An electron around a charged core in a spherical shell with a Robin wall: local-energy bounds

In effective atomic units, H = −½∇² − 2/r acts in the 3D continuum region 2 < r < 6, with ∂ψ/∂r = 0.25ψ at r = 2 and ψ = 0 at r = 6. Bound E, the lowest level with ℓ = 2, from both sides. Levels are counted within that sector.

Bounds, including intermediate ones, are rounded outwards (lower ones down, upper ones up). Gaps and shortfalls come from the printed numbers.

Since −2/r ≥ −1, and the lowest level without it is at least 0.4467, E ≥ −0.5533.

Put r = 2 + 4x and write the radial function as f(x)/r. On 0 < x < 1,
  Hf = [−(1 + 4x + 4x²)f″ − (8 + 64x)f]/(32 + 128x + 128x²).
The boundary conditions are f′(0) = 3f(0) and f(1) = 0. If f > 0 inside, E lies between the extremes of the local energy e = Hf/f (Barta). For e to stay finite, f needs f″(1) = 0.

Degree 3 allows:
  f = (1 − x)(1 + 4x − 2x²) = 1 + 3x − 6x² + 2x³,
  f′ = 3 − 12x + 6x²,
  f″ = −12 + 12x,
  (32 + 128x + 128x²)·Hf = 4 − 52x − 144x² + 320x³ − 128x⁴,
  e = (1 − 12x − 48x² + 32x³)/(8 + 64x + 144x² + 64x³ − 64x⁴).
Expand both polynomials in x^j(1 − x)^(4 − j):
j | numerator | denominator | ratio
0 | 1 | 8 | 0.125
1 | −8 | 96 | −0.083
2 | −78 | 384 | −0.203
3 | −96 | 576 | −0.167
4 | −27 | 216 | −0.125
The denominators are positive, so f has no other zero and e is a weighted mean of the ratios. Rows 2 and 0, rounded outwards, prove −0.204 ≤ E ≤ 0.125.

Degree 6 does better:
  f = (1 − x)(3 + 12x + 6x² − 17x³ + 8x⁴ − x⁵) = 3 + 9x − 6x² − 23x³ + 25x⁴ − 9x⁵ + x⁶,
  f′ = 9 − 12x − 69x² + 100x³ − 45x⁴ + 6x⁵,
  f″ = −12 − 138x + 300x² − 180x³ + 30x⁴,
  (32 + 128x + 128x²)·Hf = −12 − 78x − 228x² + 100x³ + 762x⁴ − 928x⁵ + 448x⁶ − 64x⁷,
  e = (−6 − 45x − 159x² − 109x³ + 272x⁴ − 192x⁵ + 32x⁶)/(48 + 384x + 1056x² + 880x³ − 576x⁴ − 592x⁵ + 448x⁶ − 64x⁷).
Expand both polynomials in x^j(1 − x)^(7 − j):
j | numerator | denominator | ratio
0 | −6 | 48 | −0.1250
1 | −87 | 720 | −0.1208
2 | −555 | 4368 | −0.1271
3 | −1789 | 13600 | −0.1315
4 | −2864 | 22864 | −0.1253
5 | −2421 | 20288 | −0.1193
6 | −1079 | 8976 | −0.1202
7 | −207 | 1584 | −0.1307
Rows 3 and 5, rounded outwards, prove −0.1316 ≤ E ≤ −0.1193. Subdivision sharpens that to −0.1307 ≤ E ≤ −0.1226, with e least at x = 1.

The next level in the sector is Δ ≈ 0.683 higher. Polynomials fitted to flatten e about a numerical solution's energy, checked exactly, give:
degree | lower | upper | gap/Δ | seconds
5 | −0.132 | −0.118 | 0.020 | 0.008
7 | −0.1257 | −0.1243 | 0.0020 | 0.01
9 | −0.125016 | −0.124984 | 4.7e-5 | 0.02
11 | −0.12500013 | −0.12499987 | 3.8e-7 | 0.02

At E ≈ −0.1250 the eigenfunction's series begins 1 + 3x − 2x² − 7.33x³ + 6x⁴ + 3.07x⁵, and f/3 begins 1 + 3x − 2x² − 7.67x³ + 8.33x⁴ − 3x⁵. The printed f of degree 6 has ⟨r⟩ ≈ 3.534, against 3.532 for the eigenfunction (both uncertified). Its bounds are 0.012 Δ apart, while its mean energy is only 2.1e-6 Δ above E (from unrounded values). The comparison bound falls short of the best upper bound by 0.63 Δ (potential's minimum).

Local-energy bounds on the lowest level at four values of ℓ:
ℓ | lower | upper
0 | −0.43779 | −0.43778
1 | −0.32745 | −0.32744
2 | −0.12501 | −0.12499
3 | 0.13696 | 0.13697
So E lies above the lowest levels of ℓ = 0 and 1, and below every level of ℓ = 3.